Temple's bound for H₆⁵⁺ as a piece of the diamond lattice

Nuclei 1–6, each of charge 1, are fixed at (0,1,3), (1,0,2), (2,1,1), (3,2,2), (3,4,0) and (4,3,1), in units of 3/√3. An electron in ℝ³, at distances r₁, …, r₆ from them, has H = −½Δ − 1/r₁ − … − 1/r₆ in atomic units. We enclose its ground energy E from a trial function's mean ⟨H⟩ and variance σ².

Bounds are rounded outwards (lower ones down, upper ones up), and gaps come from the printed numbers. Each basis's ⟨H⟩ and Eckart's numerator are rounded up, and ρ and Eckart's denominator down.

The point group C₂ makes the sites within {1,5}, {2,6} and {3,4} equivalent. The distances, which the sums use unrounded, are
site | to 1 | to 2 | to 3 | to 4 | to 5 | to 6 | others' charge/distance, summed | ⟨H⟩ in its 1s orbital
1 | 0 | 3 | 4.90 | 5.74 | 9 | 8.49 | 0.940 | −1.44
2 | 3 | 0 | 3 | 4.90 | 8.49 | 7.55 | 1.12 | −1.61
3 | 4.90 | 3 | 0 | 3 | 5.74 | 4.90 | 1.25 | −1.74

The ground state has no node, so the group leaves it unchanged, and all trial functions below are invariant too. If ρ is at most the next level of that symmetry, then ⟨(H−E)(H−ρ)⟩ ≥ 0, so E ≥ ⟨H⟩ − σ²/(ρ − ⟨H⟩) once ⟨H⟩ < ρ. Birman–Schwinger with N Sturmian shells on each of the 6 sites and a bounded tail certifies these floors under the first three such levels:
N | lowest | second | third | time
2 | −3.57 | −3.56 | −3.55 | 20 ms
4 | −2.17 | −2.09 | −2.03 | 30 ms
6 | −1.93 | −1.76 | −1.61 | 90 ms
8 | −1.88 | −1.66 | −1.48 | 0.4 s
10 | −1.867 | −1.622 | −1.422 | 2.2 s
So take ρ = −1.63.

As a first trial function u, add up
e^(−0.4rᵢ²) + e^(−2.5rᵢ²) for i = 1,5;
4e^(−0.4rᵢ²) + 3e^(−2.5rᵢ²) for i = 2,6;
e^(−0.08rᵢ²) + 10e^(−0.4rᵢ²) + 8e^(−2.5rᵢ²) for i = 3,4.
With T = −½Δ and V = T − H, normalized u has ⟨T⟩ = 0.432, ⟨V⟩ = 2.256, ‖Tu‖² = 0.772, 2⟨Tu,Vu⟩ = 3.133 and ⟨V²⟩ = 5.953. So ⟨H⟩ is in [−1.824, −1.823] and σ² = ‖Hu‖² − ⟨H⟩² ≈ 0.772 − 3.133 + 5.953 − 3.326, from unrounded integrals, is at most 0.267, which gives E ≥ −1.824 − 0.267/0.193 ≥ −3.21.

Now give each site Gaussians with exponents 0.02×2.5ʲ, j = 0–31 for s, 1–10 for p, 1–6 for d and 2–4 for f, and keep their combinations of that symmetry; the interval integrals take 9.3 s. Temple uses the Ritz vector, and Lehmann's bound is Temple's maximized over the basis, which grows in j or in angular momentum, whichever gives the smaller σ². The split is the percentage of σ² within 0.12 of a site, from 0.12 to 1.2, and beyond 1.2 (uncertified).
basis | size | ⟨H⟩ | σ² ≤ | split | Temple | Lehmann | its gap/(−E)
s, j≤3 | 12 | −1.780 | 0.281 | 33/53/14 | −3.66 | −3.48 | 92%
s, j≤6 | 21 | −1.832 | 0.216 | 77/16/7 | −2.91 | −2.71 | 47%
s, j≤10 | 33 | −1.834 | 0.0611 | 65/11/24 | −2.14 | −2.12 | 15%
s, j≤15 | 48 | −1.834 | 0.0254 | 17/25/58 | −1.96 | −1.96 | 6.8%
sp, j≤15 | 138 | −1.8546 | 0.00566 | 69/7/24 | −1.880 | −1.880 | 1.4%
sp, j≤20 | 153 | −1.85469 | 0.00217 | 20/17/63 | −1.8644 | −1.8638 | 0.49%
spd, j≤20 | 243 | −1.85549 | 0.000587 | 68/8/24 | −1.8581 | −1.8580 | 0.14%
spd, j≤25 | 258 | −1.855493 | 0.000232 | 19/20/61 | −1.85653 | −1.85643 | 0.050%
spdf, j≤25 | 321 | −1.855540 | 6.38×10⁻⁵ | 67/13/20 | −1.85583 | −1.85579 | 0.013%
spdf, j≤31 | 339 | −1.8555404 | 2.57×10⁻⁵ | 18/32/50 | −1.855655 | −1.855624 | 0.0045%
In the last row Temple's bound is 2.57×10⁻⁵/0.226 ≈ 0.00011 under ⟨H⟩, and beats the Sturmian floor −1.867.

Raising the top exponent from 4.9 to 191 divides σ² by 3.5 and lifts Temple's bound by 0.77, while the unrounded ⟨H⟩ moves by 0.002. A missing cusp costs variance in proportion to (charge × ψ)² at the site. The best ψ has |ψ| = 0.032 at {1,5}, |ψ| = 0.13 at {2,6} and |ψ| = 0.36 at {3,4}, which, counting every site, predicts shares of 1%, 11% and 88%; within 0.12 of the sites, the row s, j≤6 has 1%, 12% and 87% (rounded to total 100%).

Leaving out some of the 339 functions moves the two unrounded bounds as follows:
left out | ⟨H⟩ rises by | Lehmann falls by
j>10 | 7.4×10⁻⁶ | 0.15
exponents up to 0.05 | 3.5×10⁻⁷ | 2.4×10⁻⁶
p | 0.0014 | 0.017
d | 0.00039 | 0.0041
f | 4.7×10⁻⁵ | 0.00064
those on {1,5} | 0.00048 | 0.00094
those on {2,6} | 0.0071 | 0.0081
those on {3,4} | 0.076 | 0.21

The second level's floor from N = 4, −2.09, is under E itself and can't serve as ρ. With ρ = −1.76 from N = 6, Temple's last gap would be 0.00027 in place of 0.00011. Ignoring symmetry, ρ couldn't exceed the first excited level, about −1.716 (uncertified), which would widen the gap at least 1.6-fold. Lehmann's method with two levels under ρ = −1.43 gives E ≥ −1.855585. Its floor for the second level of this symmetry, with the second Ritz value, puts that level in [−1.596051, −1.595955], which is [0.25948, 0.25963] above E. By Eckart's inequality, at most (⟨H⟩ − E)/(ρ − E) ≤ 4.5×10⁻⁵/0.225 ≤ 0.00020 of the last Ritz vector's squared norm lies outside the true state. Altogether −1.855585 ≤ E ≤ −1.8555404.